Hydrogen in a hard sphere with a cubic field and a magnetic field

In atomic units and without spin, H = ½(p + A)² − 1/r − 0.003(x⁴ + y⁴ + z⁴ − 3x²y² − 3y²z² − 3z²x²), with A = 0.45(−y, x, 0), in the continuum ball r < 4, with ψ = 0 at its wall. Enclose E, the lowest level with L_z ≡ 0 mod 4 and even parity in z. Levels are counted within that sector.

Bounds are rounded outwards (lower ones and floors down, upper ones up). Gaps come from the printed numbers.

Split off U = −0.003(x⁴ + y⁴ + z⁴ − 3x²y² − 3y²z² − 3z²x²) + 0.10125(x² + y²), which is at least −0.768 in the ball. The rest, including 0.45L_z, separates, and local energies bound its first levels:
level | orbital (m) | at least | with U = −0.768
1 | 1s | −0.4833 | −1.2513
2 | 5g (−4) | −0.0701 | −0.8381
3 | 2s | 0.4202 | −0.3478
4 | 3d (0) | 0.6213 | −0.1467
5 | 9l (−8) | 1.1888 | 0.4208
6 | 7i (−4) | 1.3156 | 0.5476

Try f = (4 − r)Y(0, 0), where Y(ℓ, m) are normalized spherical harmonics with Condon–Shortley signs.
  (x⁴ + y⁴ + z⁴ − 3x²y² − 3y²z² − 3z²x²)Y(0, 0) = r⁴[(√70/42)Y(4, 4) + (1/3)Y(4, 0) + (√70/42)Y(4, −4)], and ⟨r⁴⟩ = 640/21.
  (x² + y²)Y(0, 0) = r²[(2/3)Y(0, 0) − (2√5/15)Y(2, 0)], and ⟨r²⟩ = 32/7.
With ⟨½p²⟩ = 5/16 and ⟨1/r⟩ = 5/8, E ≤ 0.3125 − 0.625 + 54/175 ≤ −0.0039, and the variance is 0.3765. Temple's bound E ≥ ⟨H⟩ − variance/(ρ − ⟨H⟩) needs a floor ρ under level 2 but above ⟨H⟩, and −0.8381 is too low.

To raise it, replace U by sU − 0.768(1 − s), so that every level rises with s. A floor ρ for one level then stays valid at larger s. There, each negative root of (H − ρ)v = μ(H − ρ)²v in a basis gives a floor ρ + 1/μ for one of the levels below (Lehmann). With 144 polynomials, and each s chosen beforehand from their Ritz values:
s | floor used | new floors, from level 1 | seconds, given the matrices
0.05 | 0.5476 for level 6 | −1.2053, −0.7633, −0.2908, −0.0943, 0.5032 | 0.008
0.55 | 0.5032 for level 5 | −0.7530, −0.0241, 0.2271, 0.4642 | 0.006
0.75 | 0.4642 for level 4 | −0.5751, 0.2669, 0.4133 | 0.006
0.8 | 0.4133 for level 3 | −0.5308, 0.3391 | 0.008
With ρ = 0.3391 as the floor for level 2, the single function f gives E ≥ −0.00393 − 0.3765/0.3430 ≥ −1.2. Four orthogonal functions, each normalized, do better:
function | row of H | row of H² | coefficient
(4 − r)Y(0, 0) | −0.004, 0.535, −0.167, 0 | 0.3765, 0.4374, −0.2606, −0.1641 | 15
(4 − r)(r − 2)Y(0, 0) | 0.535, 0.798, −0.176, −0.122 | 0.4374, 1.9581, −0.5611, −0.7309 | −4
r²(4 − r)Y(2, 0) | −0.167, −0.176, 1.078, 0.600 | −0.2606, −0.5611, 2.0032, 3.9629 | 2
r²(4 − r)(r − 14/5)Y(2, 0) | 0, −0.122, 0.600, 2.839 | −0.1641, −0.7309, 3.9629, 15.5607 | −1
That mixture has ⟨H⟩ ≈ −55.761/246 ≈ −0.227, ⟨H²⟩ ≈ 63.6934/246 ≈ 0.2589 and variance 0.207, so −0.60 ≤ E ≤ −0.22.

Lehmann's lower bound is Temple's for the best mixture. Here it and Ritz's upper bound use polynomials in r, x, y and z that vanish at the wall, and Δ ≈ 0.977 is the distance to level 2.
degree | functions | Lehmann from 0.3391 | Ritz | gap/Δ | seconds, given the matrices
1 | 1 | −1.2 | 0.0 | 1.2 | 0.004
2 | 2 | −0.61 | −0.27 | 0.35 | 0.005
3 | 4 | −0.425 | −0.346 | 0.081 | 0.003
4 | 6 | −0.3592 | −0.3537 | 0.0056 | 0.003
5 | 11 | −0.35501 | −0.35427 | 7.6e-4 | 0.003
7 | 24 | −0.354428 | −0.354393 | 3.6e-5 | 0.004
9 | 45 | −0.3543984 | −0.3543965 | 1.9e-6 | 0.005
11 | 76 | −0.354396758 | −0.354396713 | 4.6e-8 | 0.009
The first floor, −0.8381, is below E itself.

The best function has ⟨x⁴ + y⁴ + z⁴ − 3x²y² − 3y²z² − 3z²x²⟩ ≈ 0.235 (f has 0) and ⟨x² + y²⟩ ≈ 1.10 (f has 3.05), and its largest weights are 0.9959 on Y(0, 0), 0.0039 on Y(2, 0), 1.3e-4 on Y(4, 0), 6.1e-5 on Y(4, −4) and 2.8e-6 on Y(4, 4) (uncertified).

Scaling the applied fields:
factor | steps in s | level 2's floor before | after | lower | upper
0.1 | 0 | 0.3434 | 0.3434 | −0.481741 | −0.481739
0.3 | 1 | 0.1898 | 0.3741 | −0.469765 | −0.469764
0.7 | 1 | −0.1174 | 0.5565 | −0.415036 | −0.415035
1 | 4 | −0.8381 | 0.3391 | −0.354397 | −0.354396
At factor 1.3 no bound was found.